7 to 70 fermions held together by a Gaussian well

N identical fermions move in the three-dimensional continuum at zero total momentum, with H = Σpᵢ²/2m + Σv(rᵢⱼ) over all pairs and v(r) = −20 exp(−r²). Units are ħ = m = 1. They have four spin states. Bound the bottom E of the spectrum when these hold 2 + 2 + 2 + 1, 7 + 6 + 6 + 5 or 35 + 21 + 9 + 5 particles.

Bounds are rounded outwards (lower ones down, upper ones up), with each boson energy in the summary rounded up. Gaps come from the printed numbers.

Pairs. At zero total momentum H is the sum over pairs of ap² + v with a = 2/N (Hall–Post), so an even pair is above that operator's lowest even level, and an odd pair above its lowest odd one (0 if there is none). Even pairs outnumber odd ones by at most Σ(column − row) over the Young diagram whose columns are the spin populations.
Stars. H is also half the sum, over each choice of a central particle, of the others moving independently around it in ap² + v with a = 1/(N − 1) (Lévy-Leblond). They must fill its levels by Pauli's rule. Let Fₙ be the sum of the lowest n states; labels such as 1p count the levels within a partial wave. A spin state with n particles then contributes [(N − n)Fₙ + nFₙ₋₁]/2.
Upper bounds come from determinants of oscillator orbitals, the lowest being exp(−r²/2s), filled in the order x, y, z, xx, xy, xz, yy, …. With Q quanta, their internal kinetic energy is (Q + (3/2)(N − 1))/2s, and their potential energy is a sum of Talmi integrals Iₖ, the means of v in the densities r²ᵏ exp(−r²/2s). As v is concave in r², any tangent α + λr² lies above it, and that solvable problem bounds E from the same side (envelope theory).

N = 2 + 2 + 2 + 1. At a = 2/7 the even and odd levels are at least −13.38 and −9.37. The diagram gives 6, so on average at least 7.5 of the 21 pairs are odd, and E ≥ 13.5 × (−13.38) + 7.5 × (−9.37) ≥ −251.0. At a = 1/6 the lowest states are at or above −14.85 (1s) and −11.63 (1p ×3), so E ≥ 7.5 F₂ + 6 F₁ = 7.5 × (−26.48) + 6 × (−14.85) ≥ −287.7. The determinant has Q = 3 and ⟨H⟩ = 6/s + (51/4)I₀ + 6I₁ + (9/4)I₂. At s = 0.0746, I₀, I₁, … ≈ −16.2344, −14.1267, −12.2926, so ⟨H⟩ ≈ 80.43 − 319.41 and E ≤ −238.9. The tangent at r = 0.523 has α ≈ −19.375 and λ ≈ 15.214, so E ≤ 21α + 12√(14λ) ≤ −231.7.

N = 7 + 6 + 6 + 5. At a = 1/12 the even and odd levels are at least −16.29 and −13.92. The diagram gives −28, so at least 152 of the 276 pairs are odd, and E ≥ 124 × (−16.29) + 152 × (−13.92) ≥ −4136. At a = 1/23 the lowest states are at or above −17.29 (1s), −15.54 (1p ×3), −13.90 (2s) and −13.83 (1d ×5), so E ≥ 8.5 F₇ + 21.5 F₆ + 15.5 F₅ + 2.5 F₄ = 8.5 × (−105.47) + 21.5 × (−91.64) + 15.5 × (−77.81) + 2.5 × (−63.91) ≥ −4233. The determinant has Q = 28 and ⟨H⟩ = 31.25/s + (2649/32)I₀ + (927/8)I₁ + (471/16)I₂ + (243/8)I₃ + (561/32)I₄. At s = 0.0375, I₀, I₁, … ≈ −17.944, −16.692, −15.527, −14.444, −13.436, so ⟨H⟩ ≈ 833.3 − 4551.0 and E ≤ −3717. The tangent at r = 0.439 has α ≈ −19.673 and λ ≈ 16.494, so E ≤ 276α + 62.5√(48λ) ≤ −3671.

N = 35 + 21 + 9 + 5. At a = 1/35 the even and odd levels are at least −17.79 and −16.35. The diagram gives −797, so at least 1606 of the 2415 pairs are odd, and E ≥ 809 × (−17.79) + 1606 × (−16.35) ≥ −40651. At a = 1/69 the lowest states are at or above −18.42 (1s), −17.38 (1p ×3), −16.37 (2s), −16.35 (1d ×5), −15.38 (2p ×3), −15.34 (1f ×7), −14.42 (3s), −14.40 (2d ×5) and −14.35 (1g ×9), so E ≥ 17.5 F₃₅ + 17.5 F₃₄ + 24.5 F₂₁ + 10.5 F₂₀ + 30.5 F₉ + 4.5 F₈ + 32.5 F₅ + 2.5 F₄ = 17.5 × (−537.77) + 17.5 × (−523.42) + 24.5 × (−336.62) + 10.5 × (−322.20) + 30.5 × (−152.33) + 4.5 × (−135.98) + 32.5 × (−86.93) + 2.5 × (−70.56) ≥ −38461. The determinant has Q = 172 and ⟨H⟩ = 137.75/s + ⟨V⟩. At s = 0.0214, ⟨H⟩ ≈ 6436.9 − 41014.6 and E ≤ −34577. The tangent at r = 0.405 has α ≈ −19.7586 and λ ≈ 16.9744, so E ≤ 2415α + 275.5√(140λ) ≤ −34286.

Summary. The first bound puts every pair in the even level. The gap is between the best lower bound and the upper one, relative to the size of the lower bound.
N | no Pauli rule | parity | stars | upper bound | gap
2 + 2 + 2 + 1 | −281.0 | −251.0 | −287.7 | −238.9 | 4.8% (parity)
7 + 6 + 6 + 5 | −4497 | −4136 | −4233 | −3717 | 10% (parity)
35 + 21 + 9 + 5 | −42963 | −40651 | −38461 | −34577 | 10% (stars)
Subtracting the energy of a Gaussian state of as many bosons proves that antisymmetry costs at least −251.0 + 280.7 = 29.7 for N = 7, −4136 + 4494 = 358 for N = 24 and −38461 + 42953 = 4492 for N = 70.